H₄³⁺ as a rhombus, lowest π state: a lower bound from the local energy of a combination of Slater functions

An electron moves around these fixed nuclei, with positions (x, y, z) in bohr:
  1: charge 1 at (2.78, 0, 0)
  2: charge 1 at (−2.78, 0, 0)
  3: charge 1 at (0, 1.6, 0)
  4: charge 1 at (0, −1.6, 0)
E is the lowest level that is odd in z. In atomic units, without the constant repulsion between the nuclei, H = −∇²/2 + V, where V is the sum over the nuclei of −(charge)/(distance from the nucleus). The lowest such state is χ = z times a positive function, as it has no nodes beyond those that its symmetry forces. Since ∇²χ = 0, ∇²(χf) = χΔf, where Δf = ∇²f + 2∇χ·∇f/χ.
A variational calculation with many Gaussians gives E ≈ −0.9372 (computed). The task is to prove a lower bound without a basis set.

Terms that are alike share a coefficient, and are written as sums:
  Σ is over all the nuclei
  Σ_A is over nuclei 1 and 2
  Σ_B is over nuclei 3 and 4
  Σ_K is over the pairs (1, 3), (1, 4), (2, 3) and (2, 4), 3.2 apart
  Σ_L is over the pair (3, 4), 3.2 apart
  Σ_T is over the triples (1, 3, 4) and (2, 3, 4)
Inside a sum, a, b and d are the electron's distances from the first, second and third nucleus. So |∇a| = 1 and Δa = 4/a, and c = ∇a·∇b is the cosine of the angle between the directions to the two nuclei. Also r² = x² + y² + z².

For a positive function P, which may have cusps but no kink across a surface, the local energy of φ = χP is
  W = Hφ/φ = V − ΔP/(2P).
For any state ψ of this symmetry, integration by parts gives ⟨ψ|H − W|ψ⟩ = ∫|∇ψ − ψ∇φ/φ|²/2 ≥ 0, so E ≥ inf W (Barta's inequality). If P is a linear combination of fixed functions, W ≥ a given bound is one linear constraint on the coefficients for each point, so the best bound comes from linear programs, and needs no integrals. Only a few constraints are active. Adding a multiple of f to P changes W at the rate ((V − W)f − Δf/2)/P. The sum of these rates, weighted by the active constraints' Lagrange multipliers, is the rate at which the best bound starts to change, so it gives the coefficient's sign. The exception is an f that outgrows P far away, as a negative coefficient would then make P negative. Limits are for ε → 0⁺. Where W diverges, the constraint is that its leading coefficient is not negative, and the rates are those of that coefficient. The rates use the printed coefficients. Multipliers and optimized values are only computed. The multipliers add up to 1, apart from those where W diverges, and negligible ones are left out. “Proved” means that P > 0 and W ≥ the bound were verified for all configurations by interval arithmetic on boxes, with 1/r as a coordinate far away, and with each pole bounded through its coefficient. Proved bounds are rounded down, and the gaps and their percentages come from the bounds and E as printed.

Far away, W tends to −k²/2 if P falls off as exp(−kr), so the bound can only approach E if k ≤ √(−2E) ≈ 1.37. Start with equal orbitals on all the nuclei, P = Σ(exp(−1.2a)). At a nucleus, W has a pole with coefficient 2.4/P minus the charge. For one nucleus of each kind:
  nucleus 1: P ≈ 1.044, coefficient 1.299
  nucleus 3: P ≈ 1.064, coefficient 1.256
No pole is negative, and E ≥ −1.35 is proved, which leaves a gap of 0.41 to the computed E. W is lowest at (0.8, 0, 0), 1.8 from nuclei 3 and 4, which is constraint (1).

Each new term comes from a scan of simple ones, with exponents and constants sized from the variational calculation. Every candidate in turn is added, with all the coefficients roughly optimized, and is set aside if that fails or makes them very large. One of the rest is picked by how close its bound comes to the computed E, with a penalty for a long formula. The other candidates shown are sampled afterwards, favouring those that gain, but leaving out any that beat it or nearly tie. Pairs of the candidates shown are tried too, though some may be skipped. A pair is kept only if it looks clearly better than those tried that include the term picked and have no tiny coefficient. The search also tries dropping a term that it added earlier. These tries are reported only when they are adopted.

Round 1. About 70 candidates are tried for a term βf, including these:
  f = Σ_K(exp(−0.96a − 0.24b)), Δf = Σ_K((−3.84/a − 0.96/b + 0.0576(17 + 8c)) exp(−0.96a − 0.24b)).
  f = Σ_K((a² − b²) exp(−2a)), Δf = Σ_K((−16a + 8b²/a + 4a² − 4b² + 8bc) exp(−2a)).
  f = Σ_L(ab exp(−a − b)), Δf = Σ_L((4a/b + 4b/a − 6a − 6b + 2c + 2ab − 2ac − 2bc + 2abc) exp(−a − b)).
  f = Σ_K((a − b)² exp(−0.6a − 0.6b)), Δf = Σ_K((8(a − b)/a − 2.4(a − b)²/a − 8(a − b)/b − 2.4(a − b)²/b + 4(1 − c) + 0.72(1 + c)(a − b)²) exp(−0.6a − 0.6b)).
  f = Σ_K(a² exp(−1.2b)), Δf = Σ_K((10 − 4.8a²/b + 1.44a² − 4.8ac) exp(−1.2b)). It outgrows P far away, so β ≥ 0.
  f = Σ_T(exp(−0.4a − 0.4b − 0.4d)).
  f = Σ_A(a exp(−4a)), Δf = Σ_A((4/a − 24 + 16a) exp(−4a)).
With all the coefficients optimized again:
  f | rate at (1) | best β | bound
  Σ_K(exp(−0.96a − 0.24b)) | 0.12 | 0.21 | −1.33
  Σ_K((a² − b²) exp(−2a)) | 1.2 | 0.022 | −1.32
  Σ_L(ab exp(−a − b)) | 0.17 | 3.3 | −1.09
  Σ_K((a − b)² exp(−0.6a − 0.6b)) | −1.6 | −0.20 | −1.21
  Σ_K(a² exp(−1.2b)) | −5.0 | no gain (meaning under about 1% of what is left to gain)
  Σ_T(exp(−0.4a − 0.4b − 0.4d)) | 0.28 | 12 | −0.98
  Σ_A(a exp(−4a)) | −0.0064 | −2.9 | −1.33
Keep Σ_T(exp(−0.4a − 0.4b − 0.4d)), so that P = Σ(exp(−1.2a)) + β Σ_T(exp(−0.4a − 0.4b − 0.4d)).
With β = 12, E ≥ −0.98 is proved, which leaves a gap of 0.043.
At the optimum, the active constraint is:
  (1) (0, 1.7, 2.2), 2.2 from nucleus 3: multiplier 1

Round 2. About 70 candidates are tried for a term γf, including these:
  f = Σ_B(a exp(−1.2a)), Δf = Σ_B((4/a − 7.2 + 1.44a) exp(−1.2a)). It outgrows P far away, so γ ≥ 0.
  f = Σ_A(a³ exp(−1.2a)), Δf = Σ_A((18a − 12a² + 1.44a³) exp(−1.2a)). It outgrows P far away, so γ ≥ 0.
  f = exp(−1.2√(20 + r²)), Δf = (1.44r²/(20 + r²) + 1.2r²/((20 + r²)√(20 + r²)) − 6/√(20 + r²)) exp(−1.2√(20 + r²)).
  f = Σ_L(exp(−0.6a − 0.6b)/(a + b)), Δf = Σ_L((−2.4/(a(a + b)) − 2.4/(b(a + b)) + 0.72(1 + c)/(a + b) − 4/(a(a + b)²) − 4/(b(a + b)²) + 2.4(1 + c)/(a + b)² + 4(1 + c)/(a + b)³) exp(−0.6a − 0.6b)).
  f = Σ_B(exp(−1.2a)), Δf = Σ_B((1.44 − 4.8/a) exp(−1.2a)).
With all the coefficients optimized again:
  f | rate at (1) | best γ | bound
  Σ_B(a exp(−1.2a)) | 0.069 | 0.39 | −0.964
  Σ_A(a³ exp(−1.2a)) | −0.023 | no gain
  exp(−1.2√(20 + r²)) | 0.00035 | 36 | −0.972
  Σ_L(exp(−0.6a − 0.6b)/(a + b)) | −0.00096 | −6.6 | −0.974
  Σ_B(exp(−1.2a)) | 0.013 | 3.0 | −0.971
Keep Σ_B(a exp(−1.2a)), so that P = Σ(exp(−1.2a)) + β Σ_T(exp(−0.4a − 0.4b − 0.4d)) + γ Σ_B(a exp(−1.2a)).
With γ = 0.4 and β = 16, E ≥ −0.965 is proved, which leaves a gap of 0.028.
At the optimum, the active constraints are:
  (1) (0, 1.1, 2.3), 2.4 from nucleus 3: multiplier 1
  (2) (ε, 1.6, 0), on nucleus 3: the coefficient of 1/ε in W, multiplier 0.034

Round 3. About 70 candidates are tried for a term δf, including these:
  f = Σ_L((a + b) exp(−0.6a − 0.6b)), Δf = Σ_L((4/a − 2.4(a + b)/a + 4/b − 2.4(a + b)/b − 2.4(1 + c) + 0.72(1 + c)(a + b)) exp(−0.6a − 0.6b)).
  f = Σ_L(ab exp(−2a − 2b)), Δf = Σ_L((4a/b + 4b/a − 12a − 12b + 2c + 8ab − 4ac − 4bc + 8abc) exp(−2a − 2b)).
  f = Σ_L(exp(−0.6a − 0.6b)/(a + b)).
  f = Σ_T((a + b + d) exp(−0.4a − 0.4b − 0.4d)).
With all the coefficients optimized again:
  f | rates at (1), (2) | weighted sum | best δ | bound
  Σ_L((a + b) exp(−0.6a − 0.6b)) | 0.022, −0.057 | 0.020 | 0.41 | −0.9577
  Σ_L(ab exp(−2a − 2b)) | −0.00014, −0.0030 | −0.00024 | −38 | −0.9591
  Σ_L(exp(−0.6a − 0.6b)/(a + b)) | −0.00058, 0.011 | −0.00021 | −5.2 | −0.9636
  Σ_T((a + b + d) exp(−0.4a − 0.4b − 0.4d)) | 0.030, −0.14 | 0.025 | 0.23 | −0.9616
Keep Σ_L((a + b) exp(−0.6a − 0.6b)), so that P = Σ(exp(−1.2a)) + β Σ_T(exp(−0.4a − 0.4b − 0.4d)) + γ Σ_B(a exp(−1.2a)) + δ Σ_L((a + b) exp(−0.6a − 0.6b)).
With δ = 0.4, γ = 0.38 and β = 15, E ≥ −0.958 is proved, which leaves a gap of 0.021.
At the optimum, the active constraints are:
  (1) (2.2, 2, 0), 2.1 from nucleus 1: multiplier 0.55
  (2) (0, 1.1, 2), 2.1 from nucleus 3: multiplier 0.45
  (3) (ε, 1.6, 0), on nucleus 3: the coefficient of 1/ε in W, multiplier 0.021

Round 4. So far k = 1.2. Try other values in P = Σ(exp(−ka)) + β Σ_T(exp(−ka/3 − kb/3 − kd/3)) + γ Σ_B(a exp(−ka)) + δ Σ_L((a + b) exp(−0.5ka − 0.5kb)), with k/3 rounded up to two digits, optimizing the coefficients for each:
  k = 0.98: −1.0472
  k = 1: −1.0195
  k = 1.1: −0.9741
  k = 1.2: −0.9577
  k = 1.3: −0.9856
So k stays at 1.2.

Round 5. About 70 candidates are tried for a term ηf, including these:
  f = Σ_K(ab exp(−a − b)), Δf = Σ_K((4a/b + 4b/a − 6a − 6b + 2c + 2ab − 2ac − 2bc + 2abc) exp(−a − b)).
  f = Σ_K(exp(−1.2a − 0.6b)), Δf = Σ_K((−4.8/a − 2.4/b + 1.8 + 1.44c) exp(−1.2a − 0.6b)).
  f = Σ_L(b exp(−1.2a) + a exp(−1.2b)), Δf = Σ_L((4/b − 4.8b/a + 1.44b − 2.4c) exp(−1.2a) + (4/a − 4.8a/b + 1.44a − 2.4c) exp(−1.2b)).
  f = Σ_L(exp(−0.96a − 0.24b) + exp(−0.24a − 0.96b)), Δf = Σ_L((−3.84/a − 0.96/b + 0.0576(17 + 8c)) exp(−0.96a − 0.24b) + (−0.96/a − 3.84/b + 0.0576(17 + 8c)) exp(−0.24a − 0.96b)).
  f = Σ_K(exp(−0.6a − 0.6b)), Δf = Σ_K((−2.4/a − 2.4/b + 0.72(1 + c)) exp(−0.6a − 0.6b)).
  f = Σ_K((a + b) exp(−0.6a − 0.6b)), Δf = Σ_K((4/a − 2.4(a + b)/a + 4/b − 2.4(a + b)/b − 2.4(1 + c) + 0.72(1 + c)(a + b)) exp(−0.6a − 0.6b)).
With all the coefficients optimized again:
  f | rates at (1), (2), (3) | weighted sum | best η | bound
  Σ_K(ab exp(−a − b)) | 0.033, −0.00063, −0.15 | 0.015 | 0.54 | −0.9524
  Σ_K(exp(−1.2a − 0.6b)) | 0.0080, −0.0047, 0.00060 | 0.0023 | 0.64 | −0.9570
  Σ_L(b exp(−1.2a) + a exp(−1.2b)) | 0.0027, −0.015, 1.2 | 0.020 | 0.064 | −0.9571
  Σ_L(exp(−0.96a − 0.24b) + exp(−0.24a − 0.96b)) | −0.00709, 0.00304, 0.112 | −0.00018 | no gain
  Σ_K(exp(−0.6a − 0.6b)) | 0.024, −0.0067, 0.0041 | 0.010 | 0.49 | −0.9550
  Σ_K((a + b) exp(−0.6a − 0.6b)) | 0.040, −0.013, −0.19 | 0.012 | 0.034 | −0.9575
Keep Σ_K(ab exp(−a − b)), so that P = Σ(exp(−1.2a)) + β Σ_T(exp(−0.4a − 0.4b − 0.4d)) + γ Σ_B(a exp(−1.2a)) + δ Σ_L((a + b) exp(−0.6a − 0.6b)) + η Σ_K(ab exp(−a − b)).
With η = 0.5, δ = 1.1, γ = 0.2 and β = 13, E ≥ −0.9527 is proved, which leaves a gap of 0.016.
At the optimum, the active constraints are:
  (1) (0, 1.1, 1.5), 1.6 from nucleus 3: multiplier 0.905
  (2) (2.1, 1.6, 0), 1.7 from nucleus 1: multiplier 0.09
  (3) (0, 1.3, 0), 0.30 from nucleus 3: multiplier 0.005

Round 6. About 70 candidates are tried for a term ζf, including these:
  f = Σ_B(exp(−1.2a)/(5 + a)), Δf = Σ_B((−4.8/(a(5 + a)) + 1.44/(5 + a) − 4/(a(5 + a)²) + 2.4/(5 + a)² + 2/(5 + a)³) exp(−1.2a)).
  f = exp(−1.2√(20 + r²)).
  f = Σ_L(b² exp(−1.2a) + a² exp(−1.2b)), Δf = Σ_L((10 − 4.8b²/a + 1.44b² − 4.8bc) exp(−1.2a) + (10 − 4.8a²/b + 1.44a² − 4.8ac) exp(−1.2b)). It outgrows P far away, so ζ ≥ 0.
  f = Σ_T((a + b + d) exp(−0.4a − 0.4b − 0.4d)).
  f = Σ_B(a exp(−2a)), Δf = Σ_B((4/a − 12 + 4a) exp(−2a)).
With all the coefficients optimized again:
  f | rates at (1), (2), (3) | weighted sum | best ζ | bound
  Σ_B(exp(−1.2a)/(5 + a)) | 0.0013, −0.0023, 0.18 | 0.0019 | 0.98 | −0.9512
  exp(−1.2√(20 + r²)) | −0.00019, −0.00030, −0.0030 | −0.00021 | −44 | −0.9472
  Σ_L(b² exp(−1.2a) + a² exp(−1.2b)) | −0.24, −0.16, 4.1 | −0.21 | no gain
  Σ_T((a + b + d) exp(−0.4a − 0.4b − 0.4d)) | −0.024, −0.024, −0.43 | −0.026 | −0.24 | −0.9480
  Σ_B(a exp(−2a)) | 0.012, −0.0054, −0.36 | 0.0086 | 0.19 | −0.9513
Keep exp(−1.2√(20 + r²)), so that P = Σ(exp(−1.2a)) + β Σ_T(exp(−0.4a − 0.4b − 0.4d)) + γ Σ_B(a exp(−1.2a)) + δ Σ_L((a + b) exp(−0.6a − 0.6b)) + η Σ_K(ab exp(−a − b)) + ζ exp(−1.2√(20 + r²)).
With ζ = −40, η = 0.74, δ = 1.87, γ = 0.01 and β = 13.2, E ≥ −0.9474 is proved, which leaves a gap of 0.010.

In all, P = Σ(exp(−1.2a)) + 13.2 Σ_T(exp(−0.4a − 0.4b − 0.4d)) + 0.01 Σ_B(a exp(−1.2a)) + 1.87 Σ_L((a + b) exp(−0.6a − 0.6b)) + 0.74 Σ_K(ab exp(−a − b)) − 40 exp(−1.2√(20 + r²))
gives E ≥ −0.9474. The gap is 1.1% of the binding energy, −E.